Nine spin-polarized electrons on Haldane's sphere at 2l = 12 with Coulomb repulsion

N = 9 spin-polarized electrons share the 13 orbitals of one Landau level on a sphere, a finite shell with l = 6. That is the value 2l = (5/3) N − 3 of the Read–Rezayi ν = 3/5 state. With n_m the number of pairs of angular momentum 2l − m (m odd), and Haldane's pseudopotentials V_m as coefficients,
H = 0.4868 n₁ + 0.3176 n₃ + 0.2622 n₅ + 0.2351 n₇ + 0.2206 n₉ + 0.2136 n₁₁.
These are the rounded values for 1/r (in units of e²/εℓ) in the n = 0 Landau level, with r the chord in magnetic lengths ℓ and radius √6. There is no neutralizing background. Bound the ground-state energy E.

Bounds are rounded outwards (lower ones down, upper ones up), and the certificate's constant down. Gaps come from the printed numbers.

The 6 numbers n_m ≥ 0 sum to 36. Spread evenly over the pair states they give 11.96995, the mean energy of all 715 states. The occupations 1110001111110 of the L_z orbitals give E ≤ 11.71306. An unrestricted determinant (70 ms) gives E ≤ 11.64561. The best vector in 43 occupation states (10 ms) gives E ≤ 11.57315. Gaps to the best upper bound are given as shares of the 0.39680 gained below that mean.

Minimizing ⟨H⟩ over mean n_m, under conditions that every state obeys, bounds E from below. The rank-k density multipole has the square G_k = 9 + 2 Σ R_k(m) n_m ≥ 0, where the 6j symbol in R_k(m) = 13(−1)^m{6 6 12−m; 6 6 k} makes it a polynomial in x = (12 − m)(13 − m)/84 − 1: R₁ = x, R₂ = (84 x² + x − 28)/55. The four holes form h_m = n_m − (5/13) w_m ≥ 0 pairs in a channel of w_m states, so n₁ ≥ 115/13, n₃ ≥ 95/13, n₅ ≥ 75/13 and so on.
With G₁ alone, the minimum 10.46572 has n₃ = 315/17 and n₅ = 297/17, where R₁ ≈ 0.071, −0.333 and G₁ = 0. Dually, with rounded multipliers, every V_m ≥ 0.3078 + 0.1369 R₁, and Σ R_k n_m ≥ −4.5, so E ≥ 36·0.3078 − 4.5·0.1369 ≥ 10.46475.
With G₁ and G₂ alone, the minimum 11.12182 has n₁ = 297/91, n₃ = 171/7 and n₁₁ = 108/13, where R₂ ≈ 0, −0.500, 0.929 and G₁ = G₂ = 0. Dually, again with rounded multipliers, every V_m ≥ 0.3511 + 0.2372 R₁ + 0.1012 R₂, so E ≥ 36·0.3511 − 4.5·0.3384 ≥ 11.11680.
With G₁, …, G₃ alone, the minimum 11.35379 has n₁ ≈ 6.05, n₃ ≈ 17.63, n₇ = 319/51 and n₉ = 473/78, where R₃ ≈ −0.393, −0.143, 0.325, −0.269 and G₁ = G₂ = G₃ = 0.
With G₁, …, G₆ alone, the minimum 11.35625 has n₁ ≈ 6.10, n₃ ≈ 17.47, n₇ ≈ 7.15, n₉ ≈ 4.43 and n₁₁ ≈ 0.862, where R₆ ≈ −0.204, −0.166, 0.172, −0.455, 0.500 and G₁ = G₂ = G₃ = G₆ = 0.
Each row gives the bound, and the multipole that its minimum violates most, both from unrounded n_m.
conditions | E ≥ | gap | worst multipole | time
G_k, k ≤ 1 | 10.46572 | 279% | G₂ = −22 | <1 ms
G_k, k ≤ 2 | 11.12182 | 114% | G₇ = −16 | <1 ms
G_k, k ≤ 3 | 11.35379 | 55% | G₇ = −5.5 | <1 ms
G_k, k ≤ 4 | 11.35379 | 55% | G₇ = −5.5 | <1 ms
G_k, k ≤ 5 | 11.35379 | 55% | G₇ = −5.5 | <1 ms
G_k, k ≤ 6 | 11.35625 | 55% | G₇ = −8.0 | 1 ms
G_k, k ≤ 8 | 11.39149 | 46% | all ≥ 0 | 1 ms
all G_k, holes | 11.55416 | 4.8% | all ≥ 0 | 3 ms
Onsager's choice, subtracting the potential's own multipole expansion, gives 10.60574 (gap 244%).

A rounded certificate for the full linear program subtracts
0.06284 G₁ + 0.00906 G₉ + 0.10396 h₁ + 0.01978 h₉ + 0.02386 h₁₁
from H, leaving the constant 0.3533307 and pair energies ≥ 0.3111332. So E ≥ 36·0.3111332 + 0.3533307 ≥ 11.55412. The best trial state's excess of 0.01903 over that sits, by unrounded values, in G₉ (72%), h₉ (24%) and h₁₁ (4%). The unrounded certificate, which isn't printed, proves the stronger 11.55416.

For cubic O, O†O + OO† has no three-body part, so it constrains the n_m too. Its positivity for O = a†a†a† (T1: 13 blocks up to 2×2, 30 ms) leaves the bound as it is. Adding O = a†a†a (T2: 17 blocks up to 6×6, 60 ms) gives 11.57226 (gap 0.22%). In all, 11.57226 ≤ E ≤ 11.57315, with the lower bound from the run with T2, whose own certificate isn't printed.

The mean n_m at each optimum, and the structure factor from all the unrounded n_m (uncertified):
m | x | spread evenly | linear program | + T1, T2 | best trial
1 | 0.57 | 10.62 | 8.85 | 8.85 | 8.85
3 | 0.07 | 8.77 | 7.61 | 8.46 | 8.50
5 | −0.33 | 6.92 | 11.08 | 9.26 | 9.21
7 | −0.64 | 5.08 | 4.62 | 5.34 | 5.34
9 | −0.86 | 3.23 | 2.69 | 2.93 | 2.92
11 | −0.98 | 1.38 | 1.15 | 1.15 | 1.18
G_k/9 for k = 1, …, 12, linear program: 0, 0.01, 0.95, 0.51, 0.04, 0.54, 0.79, 0.35, 0, 0.09, 0.31, 0.42.
+ T1, T2: 0.00, 0.11, 0.79, 0.47, 0.29, 0.48, 0.54, 0.34, 0.16, 0.16, 0.26, 0.39.
Best trial: 0.00, 0.11, 0.78, 0.48, 0.29, 0.48, 0.53, 0.34, 0.17, 0.16, 0.27, 0.39.

Adding ⟨H⟩ ≤ 11.57319 (just above the upper bound) and extremizing each quantity proves that every ground state has 8.84 ≤ ⟨n₁⟩ ≤ 8.86, 8.42 ≤ ⟨n₃⟩ ≤ 8.55, 6.86 ≤ ⟨G₃⟩ ≤ 7.22 and G₁ ≤ 0.0137. As L(L + 1) = 42 G₁, its angular momentum is L = 0, out of a possible 18.